Making a bootstrap see the offset charge of a loop of three Josephson junctions

Superconducting islands 1 and 2 and the ground, 0, are joined by the junctions 1–0 (area 0.5), 1–2 (area 0.75, two pairs at a time) and 2–0. A junction of the default area, 1, has capacitance C and Josephson energy 0.25, in units of e²/2C. A further capacitance 0.5C joins each of 1–0 and 2–0. H = 4(n − g)ᵀc⁻¹(n − g) + V, where c is the capacitance matrix in units of C, nⱼ = −i ∂/∂φⱼ counts Cooper pairs, with no cut-off, the offset charges are g = (0.2, 0.5), and
  V = −0.125 cos φ₁ − 0.25 cos φ₂ − 0.1875 cos(2φ₁ − 2φ₂).
Bound the ground energy E₀.

Bounds, including those on the charging energy, ε and the shift, are rounded outwards (lower ones down, upper ones up). Gaps and percentages come from the printed numbers.

Here c = [1.75, −0.75; −0.75, 2.25], so the charging energy at g = 0 is (72n₁² + 48n₁n₂ + 56n₂²)/27. With the offsets it is (1800n₁² + 1200n₁n₂ + 1400n₂² − 1320n₁ − 1640n₂ + 542)/675. With uⱼ = exp(iφⱼ), n − g has the same commutators as n, so squares alone can't prove more than the ground energy at g = 0. But charges are integers, which makes each of these products P nonnegative:
  n₁(n₁ − 1), n₂(n₂ − 1), (n₁ + n₂)(n₁ + n₂ − 1), (n₁ − n₂)(n₁ − n₂ + 1)

Subtracting
  0.6n₁(n₁ − 1) + 1.2n₂(n₂ − 1) + 0.3(n₁ + n₂)(n₁ + n₂ − 1)
leaves the charging energy (2385n₁² + 1590n₁n₂ + 775n₂² − 1425n₁ − 1255n₂ + 1084)/1350, which is at least 0.4243 for all real n. Its offset can only raise the energy, so E₀ ≥ 0.4243 + min ε, where ε is the local energy of any exp F under (477n₁² + 318n₁n₂ + 155n₂²)/270 + V. Take
  F = 0.05 cos φ₁ + 0.34 cos φ₂ + 0.04 cos(2φ₁ − 2φ₂)
  ∂₁F = −0.05 sin φ₁ − 0.08 sin(2φ₁ − 2φ₂)
  ∂₂F = −0.34 sin φ₂ + 0.08 sin(2φ₁ − 2φ₂)
  ε = (−211201 − 198000 cos φ₁ − 296000 cos φ₂ + 11925 cos 2φ₁ + 54060 cos(φ₁ + φ₂) − 54060 cos(φ₁ − φ₂) + 179180 cos 2φ₂ + 2176 cos(2φ₁ − φ₂) − 25440 cos(φ₁ − 2φ₂) − 7700 cos(2φ₁ − 2φ₂) + 25440 cos(3φ₁ − 2φ₂) − 2176 cos(2φ₁ − 3φ₂) + 20096 cos(4φ₁ − 4φ₂))/5400000
A sum of squares proves ε ≥ −0.123, so E₀ ≥ 0.3013. With more harmonics,
  F = 0.06 cos φ₁ + 0.4 cos φ₂ + 0.02 cos(φ₁ − φ₂) − 0.02 cos 2φ₂ + 0.04 cos(2φ₁ − 2φ₂)
  ε = (−72251 − 25490 cos φ₁ − 17008 cos φ₂ + 4229 cos 2φ₁ + 19064 cos(φ₁ + φ₂) + 9808 cos(φ₁ − φ₂) + 2548 cos(2φ₁ − φ₂) − 1908 cos(φ₁ + 2φ₂) − 5884 cos(φ₁ − 2φ₂) − 12400 cos 3φ₂ − 1611 cos(2φ₁ − 2φ₂) + 16 cos(φ₁ − 3φ₂) + 620 cos 4φ₂ + 7632 cos(3φ₁ − 2φ₂) − 640 cos(2φ₁ − 3φ₂) + 2512 cos(3φ₁ − 3φ₂) + 64 cos(2φ₁ − 4φ₂) + 5024 cos(4φ₁ − 4φ₂))/1350000
Now ε ≥ −0.09, so E₀ ≥ 0.3343. On the charge states (−1, 1), (0, 0), (0, 1), (0, 2), (1, 1),
  H = [2222/675, 0, −0.0625, 0, 0; 0, 542/675, −0.125, 0, 0; −0.0625, −0.125, 302/675, −0.125, −0.0625; 0, 0, −0.125, 4.24, 0; 0, 0, −0.0625, 0, 1982/675],
and the vector (0.02, 0.31, 1, 0.03, 0.02) gives E₀ ≤ 0.4017.

Level L imposes ⟨O†O⟩ ≥ 0 on products of up to L of V's exponentials, or up to L − 1 and one charge, and ⟨O†PO⟩ ≥ 0 on products of up to L − 1. The duals are checked exactly. The gap is the distance to the best upper bound, relative to the shift E₀(g) − E₀(0) ≈ 0.418.

L | free moments | lower bound without P | with P | gap | seconds
1 | 23 | −0.047 | 0.317 | 0.20 | 0.03
2 | 138 | −0.01945 | 0.39877 | 7.2×10⁻⁴ | 1

A trial state with all |nⱼ| ≤ 15 gives E₀ ≤ 0.39907. At g = 0, the last bound without P and a similar trial state put E₀(0) in [−0.01945, −0.01939], so the shift lies in [0.41816, 0.41852].

kept at level 2 (selected cases) | lower bound | part of the full gain
no P | −0.0195 | 0%
only ⟨P⟩ ≥ 0 | 0.3702 | 93.2%
only single islands' P | 0.3959 | 99.3%
only P = n₁(n₁ − 1) | 0.0715 | 21.8%
only P = n₂(n₂ − 1) | 0.3538 | 89.3%
only P = (n₁ + n₂)(n₁ + n₂ − 1) | 0.1200 | 33.4%
everything | 0.3987 | 100%

The last optimum without P has ⟨n⟩ = g, and its least ⟨P⟩ is ⟨n₂(n₂ − 1)⟩ = −0.24, which no integer charge allows.

As the first offset varies:

g₁ | E₀, from level 2 and a trial state
0 | [0.38482, 0.38505]
0.1 | [0.38307, 0.38327]
0.3 | [0.45422, 0.45463]
0.4 | [0.55726, 0.55770]